A lower bound worked in full for dinitrogen trioxide (N₂O₃) with N1–O1 at 2 Å, (4e, 4o)

The model geometry is planar Cs, with these bond lengths in Å: N1–O1 1.16; N1–N2 1.65; N2–O2 1.18; N2–O3 1.18. Angles: O2–N2–N1 112°, O3–N2–N1 114°, O1–N1–N2 109°. Dihedral: O2–N2–N1–O1 0°. From there N1–O1 is set to 2 Å, the pieces moving rigidly. H is the Coulomb Hamiltonian of 4 electrons in the 4 natural orbitals of a ¹A′ CASSCF/cc-pVDZ solution, with 17 inner orbitals (14 a′, 3 a″) kept full.

Orbitals (Cs labels; main atomic weights):
1 (a′): mixed; N1 2s 49%, N1 2p 33%
2 (a′): on N1; N1 2p 64%, N1 2s 31%
3 (a″): N1 2pπ
4 (a′): σ*(N1–O1); O1 2p 65%, N1 2p 12%, non-valence 21%

With E_pq = Σ_σ a†_pσ a_qσ, and leaving out the constant energy of the nuclei and inner orbitals, H = Σ h_pq E_pq + ½ Σ (pq|rs)(E_pq E_rs − δ_qr E_ps). The integrals below, rounded to whole millihartrees (mEh), define this finite model, whose lower bounds say nothing about the continuum. Those not related to them by permutation symmetry are zero.
h₁₁ = −2490, h₂₂ = −2448, h₃₃ = −2340, h₄₄ = −1426, h₁₂ = −261, h₁₄ = 439, h₂₄ = −258
(11|11) = 683, (22|22) = 754, (33|33) = 789, (44|44) = 582, (11|22) = 525, (11|33) = 608, (11|44) = 538, (22|33) = 691, (22|44) = 419, (33|44) = 453
(12|12) = 44, (13|13) = 75, (14|14) = 136, (23|23) = 96, (24|24) = 56, (34|34) = 14
(11|12) = 5, (11|14) = −165, (11|24) = 55, (12|14) = −13, (12|22) = 71, (12|24) = 13, (12|33) = 67, (12|44) = −32, (13|23) = 58, (13|34) = −18, (14|22) = −122, (14|24) = −61, (14|33) = −165, (14|44) = −41, (22|24) = 123, (23|34) = 4, (24|33) = 110, (24|44) = 2

Enclose its lowest singlet energy E by a trial state and a certificate short enough to check.

Energy bounds are rounded outwards (lower ones down, upper ones up), and floors on eigenvalues and the certificate's constant are rounded down. Gaps come from the printed energies.

The determinant Φ with occupations |2200⟩ has E₀ = 2h₁₁ + 2h₂₂ + (11|11) + (22|22) + 4(11|22) − 2(12|12) = −6427. These orthogonal functions have its spin:
E₃₂²Φ/2, with coupling to Φ (23|23) = 96, lies −2h₂₂ + 2h₃₃ − (22|22) + (33|33) − 4(11|22) + 4(11|33) + 2(12|12) − 2(13|13) = 521 above it
E₄₁²Φ/2, with coupling to Φ (14|14) = 136, lies −2h₁₁ + 2h₄₄ − (11|11) + (44|44) − 4(11|22) + 4(22|44) + 2(12|12) − 2(24|24) = 1579 above it
E₄₁E₄₂Φ, with squared norm 2 and coupling to Φ 2(14|24) = −122
E₃₁²Φ/2, with coupling to Φ (13|13) = 75
E₄₂²Φ/2, with coupling to Φ (24|24) = 56
On Φ and these, H − E₀ has the lower triangle [0; 96, 521; 136, 0, 1579; −122, 0, 386, 3020; 75, 44, 14, 0, 966; 56, 14, 44, 518, 0, 1740]. The coefficients 1, −0.16, −0.1, 0.06, −0.07, −0.04 give E ≤ −6427 − 45.4286/1.0493 ≤ −6470.29. Full CI, which is numerically exact, gives E ≤ −6473.283, so the correlation energy E₀ − E is 46.283 mEh.

On 4 electrons, H is a sum over pairs of K = (h + h′)/3 + v, where h and h′ act on the pair's two electrons and v is their repulsion. A singlet has on average 3 singlet and 3 triplet pairs. Each costs at least K's lowest eigenvalue for its spin (the D condition). The normalized pair 11 has 2×(−2490)/3 + 683 = −977.0, and 12 has (−2490 − 2448)/3 + 525 ± 44. Here are K's blocks, as rounded lower triangles, each with a floor on its eigenvalues that was proved by exact elimination.
Singlet 11, 12, 14, 22, 24, 33, 44: [−977.0; −116.0, −1077.0; −26.4, −44.0, −631.3; 44.0, −22.6, 18.4, −878.0; −18.4, 37.3, −180.0, 52.3, −816.3; 75.0, 82.0, −25.5, 96.0, 5.7, −771.0; 136.0, −86.3, 149.0, 56.0, −118.8, 14.0, −368.7] ≥ −1187.6
Singlet 13, 23, 34: [−927.0; 38.0, −809.0; −36.7, 28.0, −788.3] ≥ −949.9
Triplet 12, 14, 24: [−1165.0; −18.0, −903.3; −11.3, −58.0, −928.3] ≥ −1167.3
Triplet 13, 23, 34: [−1077.0; −78.0, −1001.0; 0.7, −20.0, −816.3] ≥ −1126.1
So E ≥ −3×1187.6 − 3×1167.3 = −7064.7, a gap of 1278% of the correlation energy.

Holes give the Q condition. The full shell has the Fock elements F₁₁ = −2490 + 683 + 2×525 − 44 + 2×608 − 75 + 2×538 − 136 = 1280, F₂₂ = −2448 + 754 + 2×525 − 44 + 2×691 − 96 + 2×419 − 56 = 1380, F₃₃ = −2340 + 789 + 2×608 − 75 + 2×691 − 96 + 2×453 − 14 = 1768, F₄₄ = −1426 + 582 + 2×538 − 136 + 2×419 − 56 + 2×453 − 14 = 1770, F₁₂ = −112, F₁₄ = −336 and F₂₄ = 206, and the energy tr(h + F) = −2506. Its 4 holes have −F for h and the same repulsion, and form 3 singlet and 3 triplet pairs.
Singlet 11, 12, 14, 22, 24, 33, 44: [−170.3; 59.9, −317.7; −75.0, −26.7, −342.7; 44.0, 153.2, 18.4, −166.0; −18.4, 3.0, −55.7, 76.8, −575.0; 75.0, 82.0, −25.5, 96.0, 5.7, −389.7; 136.0, −86.3, 100.4, 56.0, −94.3, 14.0, −598.0] ≥ −744.4
Singlet 13, 23, 34: [−333.0; 162.3, −262.3; −71.0, 45.3, −712.3] ≥ −738.1
Triplet 12, 14, 24: [−405.7; −0.7, −614.7; 23.0, 66.3, −687.0] ≥ −727.7
Triplet 13, 23, 34: [−483.0; 46.3, −454.3; 35.0, −37.3, −740.3] ≥ −751.5
So E ≥ −2506 − 3×744.4 − 3×751.5 = −6993.7, a gap of 1124%.

Subtracting squares first does better. Let γ_pq = ⟨E_pq⟩ and Γ_pq,rs = Σ_στ ⟨a†_pσ a†_qτ a_sτ a_rσ⟩ = Γ_qp,sr = Γ_rs,pq in a real state, so that ⟨H⟩ = Σ h_pq γ_pq + ½ Σ (pr|qs) Γ_pq,rs. ‖B‖² is ⟨B†B⟩ summed over any spin components, P†_pq = a†_p↑a†_q↓ + a†_q↑a†_p↓ (one term if p = q), T†_pq creates a normalized triplet pair, and σ_pq = a†_p σ a_q with Pauli's matrices.
s₁ = ‖T†₁₃ + 0.85T†₂₃‖² = 5.1675 − 1.5γ₁₁ − 1.08375γ₂₂ − 2.58375γ₃₃ − 2.55γ₁₂ + 0.5Γ₁₃,₁₃ − 0.5Γ₁₃,₃₁ + 0.36125Γ₂₃,₂₃ − 0.36125Γ₂₃,₃₂ + 0.85Γ₁₃,₂₃ − 0.85Γ₁₃,₃₂
s₂ = ‖E₁₃ + 0.95E₂₃ + 0.21E₃₂ + 0.16E₃₁‖² = 0.0256γ₁₁ + 0.0441γ₂₂ + 1.9025γ₃₃ + 0.0672γ₁₂ + 1.0256Γ₁₃,₃₁ + 0.9466Γ₂₃,₃₂ + 0.32Γ₁₁,₃₃ + 0.724Γ₁₂,₃₃ + 1.9672Γ₁₃,₃₂ + 0.399Γ₂₂,₃₃
s₃ = ‖P†₂₂ + 0.6P†₁₁ + 0.2P†₃₃‖² = 1.4 − 0.36γ₁₁ − γ₂₂ − 0.04γ₃₃ + 0.18Γ₁₁,₁₁ + 0.5Γ₂₂,₂₂ + 0.02Γ₃₃,₃₃ + 0.6Γ₁₁,₂₂ + 0.12Γ₁₁,₃₃ + 0.2Γ₂₂,₃₃
s₄ = ‖P†₂₂ + 0.48P†₁₂ + 0.21P†₃₃ + 0.2P†₂₄‖² = 1.5849 − 0.2304γ₁₁ − 1.2704γ₂₂ − 0.0441γ₃₃ − 0.04γ₄₄ − 0.96γ₁₂ − 0.192γ₁₄ − 0.4γ₂₄ + 0.2304Γ₁₂,₁₂ + 0.2304Γ₁₂,₂₁ + 0.5Γ₂₂,₂₂ + 0.04Γ₂₄,₂₄ + 0.04Γ₂₄,₄₂ + 0.02205Γ₃₃,₃₃ + 0.96Γ₁₂,₂₂ + 0.192Γ₁₂,₂₄ + 0.2016Γ₁₂,₃₃ + 0.192Γ₁₂,₄₂ + 0.4Γ₂₂,₂₄ + 0.21Γ₂₂,₃₃ + 0.084Γ₂₄,₃₃
s₅ = ‖P†₁₁ + 0.11P†₄₄ + 0.09P†₃₃‖² = 1.0202 − γ₁₁ − 0.0081γ₃₃ − 0.0121γ₄₄ + 0.5Γ₁₁,₁₁ + 0.00405Γ₃₃,₃₃ + 0.00605Γ₄₄,₄₄ + 0.09Γ₁₁,₃₃ + 0.11Γ₁₁,₄₄ + 0.0099Γ₃₃,₄₄
s₆ = ‖T†₁₄ − 0.68T†₁₂ + 0.3T†₂₄‖² = 4.6572 − 2.1936γ₁₁ − 0.8286γ₂₂ − 1.635γ₄₄ − 0.9γ₁₂ − 0.612γ₁₄ + 2.04γ₂₄ + 0.2312Γ₁₂,₁₂ − 0.2312Γ₁₂,₂₁ + 0.5Γ₁₄,₁₄ − 0.5Γ₁₄,₄₁ + 0.045Γ₂₄,₂₄ − 0.045Γ₂₄,₄₂ − 0.68Γ₁₂,₁₄ − 0.204Γ₁₂,₂₄ + 0.68Γ₁₂,₄₁ + 0.204Γ₁₂,₄₂ + 0.3Γ₁₄,₂₄ − 0.3Γ₁₄,₄₂
s₇ = ‖P†₁₄ − 0.5P†₁₂‖² = 2.5 − 1.25γ₁₁ − 0.25γ₂₂ − γ₄₄ + γ₂₄ + 0.25Γ₁₂,₁₂ + 0.25Γ₁₂,₂₁ + Γ₁₄,₁₄ + Γ₁₄,₄₁ − Γ₁₂,₁₄ − Γ₁₂,₄₁
s₈ = ‖σ₄₄ + 0.06σ₃₃‖² = 0.0108γ₃₃ + 3γ₄₄ − 0.0108Γ₃₃,₃₃ − 0.12Γ₃₄,₃₄ − 0.24Γ₃₄,₄₃ − 3Γ₄₄,₄₄
s₉ = ‖P†₁₄ − 0.9P†₁₁‖² = 2.81 − 1.81γ₁₁ − γ₄₄ + 1.8γ₁₄ + 0.405Γ₁₁,₁₁ + Γ₁₄,₁₄ + Γ₁₄,₄₁ − 1.8Γ₁₁,₁₄
s₁₀ = ‖σ₃₃ − 0.06σ₄₄‖² = 3γ₃₃ + 0.0108γ₄₄ − 3Γ₃₃,₃₃ + 0.12Γ₃₄,₃₄ + 0.24Γ₃₄,₄₃ − 0.0108Γ₄₄,₄₄

In ⟨H⟩ − 110.9s₁ − 99s₂ − 59s₃ − 129s₄ − 231s₅ − 60s₆ − 49.8s₇ − 88.8s₈ − 31s₉ − 8s₁₀, these coefficients change:
constant: −5.1675×110.9 − 1.4×59 − 1.5849×129 − 1.0202×231 − 4.6572×60 − 2.5×49.8 − 2.81×31 ≥ −1586.84
γ₁₁: −2490 + 1.5×110.9 − 0.0256×99 + 0.36×59 + 0.2304×129 + 231 + 2.1936×60 + 1.25×49.8 + 1.81×31 ≈ −1794.25
γ₂₂: −2448 + 1.08375×110.9 − 0.0441×99 + 59 + 1.2704×129 + 0.8286×60 + 0.25×49.8 ≈ −2047.13
γ₃₃: −2340 + 2.58375×110.9 − 1.9025×99 + 0.04×59 + 0.0441×129 + 0.0081×231 − 0.0108×88.8 − 3×8 ≈ −2256.85
γ₄₄: −1426 + 0.04×129 + 0.0121×231 + 1.635×60 + 49.8 − 3×88.8 + 31 − 0.0108×8 ≈ −1505.63
γ₁₂: −522 + 2.55×110.9 − 0.0672×99 + 0.96×129 + 0.9×60 ≈ −68.02
γ₁₄: 878 + 0.192×129 + 0.612×60 − 1.8×31 ≈ 883.69
γ₂₄: −516 + 0.4×129 − 2.04×60 − 49.8 = −636.6
Γ₁₁,₁₁: 341.5 − 0.18×59 − 0.5×231 − 0.405×31 ≈ 202.83
Γ₁₂,₁₂: 525 − 0.2304×129 − 0.2312×60 − 0.25×49.8 ≈ 468.96
Γ₁₂,₂₁: 44 − 0.2304×129 + 0.2312×60 − 0.25×49.8 ≈ 15.7
Γ₁₃,₁₃: 608 − 0.5×110.9 = 552.55
Γ₁₃,₃₁: 75 + 0.5×110.9 − 1.0256×99 ≈ 28.92
Γ₁₄,₁₄: 538 − 0.5×60 − 49.8 − 31 = 427.2
Γ₁₄,₄₁: 136 + 0.5×60 − 49.8 − 31 = 85.2
Γ₂₂,₂₂: 377 − 0.5×59 − 0.5×129 = 283
Γ₂₃,₂₃: 691 − 0.36125×110.9 ≈ 650.94
Γ₂₃,₃₂: 96 + 0.36125×110.9 − 0.9466×99 ≈ 42.35
Γ₂₄,₂₄: 419 − 0.04×129 − 0.045×60 = 411.14
Γ₂₄,₄₂: 56 − 0.04×129 + 0.045×60 = 53.54
Γ₃₃,₃₃: 394.5 − 0.02×59 − 0.02205×129 − 0.00405×231 + 0.0108×88.8 + 3×8 ≈ 414.5
Γ₃₄,₃₄: 453 + 0.12×88.8 − 0.12×8 ≈ 462.7
Γ₃₄,₄₃: 14 + 0.24×88.8 − 0.24×8 ≈ 33.39
Γ₄₄,₄₄: 291 − 0.00605×231 + 3×88.8 + 0.0108×8 ≈ 556.09
Γ₁₁,₁₄: −330 + 1.8×31 = −274.2
Γ₁₁,₂₂: 44 − 0.6×59 = 8.6
Γ₁₁,₃₃: 75 − 0.32×99 − 0.12×59 − 0.09×231 = 15.45
Γ₁₁,₄₄: 136 − 0.11×231 = 110.59
Γ₁₂,₁₄: 110 + 0.68×60 + 49.8 = 200.6
Γ₁₂,₂₂: 142 − 0.96×129 = 18.16
Γ₁₂,₂₄: 26 − 0.192×129 + 0.204×60 ≈ 13.47
Γ₁₂,₃₃: 116 − 0.724×99 − 0.2016×129 ≈ 18.32
Γ₁₂,₄₁: −26 − 0.68×60 + 49.8 = −17
Γ₁₂,₄₂: −244 − 0.192×129 − 0.204×60 ≈ −281.01
Γ₁₃,₂₃: 134 − 0.85×110.9 ≈ 39.74
Γ₁₃,₃₂: 116 + 0.85×110.9 − 1.9672×99 ≈ 15.51
Γ₁₄,₂₄: −64 − 0.3×60 = −82
Γ₁₄,₄₂: −122 + 0.3×60 = −104
Γ₂₂,₂₄: 246 − 0.4×129 = 194.4
Γ₂₂,₃₃: 96 − 0.399×99 − 0.2×59 − 0.21×129 ≈ 17.61
Γ₂₄,₃₃: 8 − 0.084×129 ≈ −2.84
Γ₃₃,₄₄: 14 − 0.0099×231 ≈ 11.71
Sharing each, unrounded, among its equal moments gives new integrals, and a new K.
Singlet 11, 12, 14, 22, 24, 33, 44: [−790.51; −8.96, −795.80; 14.40, −14.30, −587.56; 8.60, −3.19, 18.38, −798.75; −18.38, 13.51, −104.34, −12.59, −719.57; 15.45, 12.95, −25.46, 17.61, −2.01, −675.57; 110.59, −86.27, 150.30, 56.00, −147.22, 11.71, 108.42] ≥ −805.55
Singlet 13, 23, 34: [−768.90; 16.29, −741.37; −35.72, 7.90, −758.07] ≥ −804.49
Triplet 12, 14, 24: [−827.20; 2.70, −757.96; −0.04, −0.34, −826.65] ≥ −827.31
Triplet 13, 23, 34: [−826.73; 0.78, −826.07; −0.28, 0.10, −824.86] ≥ −827.29
So E ≥ −1586.84 − 3×805.55 − 3×827.31 = −6485.42, a gap of 26%, and with the short trial state −6485.42 ≤ E ≤ −6470.29.

What each square buys, with the weights optimized afresh each time:
square | E ≥ with those up to it | E ≥ with all but it
s₁ | −6974 | −6714
s₂ | −6874 | −6777
s₃ | −6693 | −6554.0
s₄ | −6631.8 | −6610.5
s₅ | −6594.9 | −6595.2
s₆ | −6540.3 | −6536.3
s₇ | −6512.5 | −6516.9
s₈ | −6501.9 | −6504.1
s₉ | −6485.6 | −6501.8
s₁₀ | −6485.1 | −6485.6

A semidefinite program over all squares of aa, a†a† and a†a (DQG) certifies −6475.056 (a gap of 3.8%, in 0.06 s). Adding T1 and T2′, the sums of two squares of cubic operators whose three-electron terms cancel, gives −6473.284 (exact but for rounding).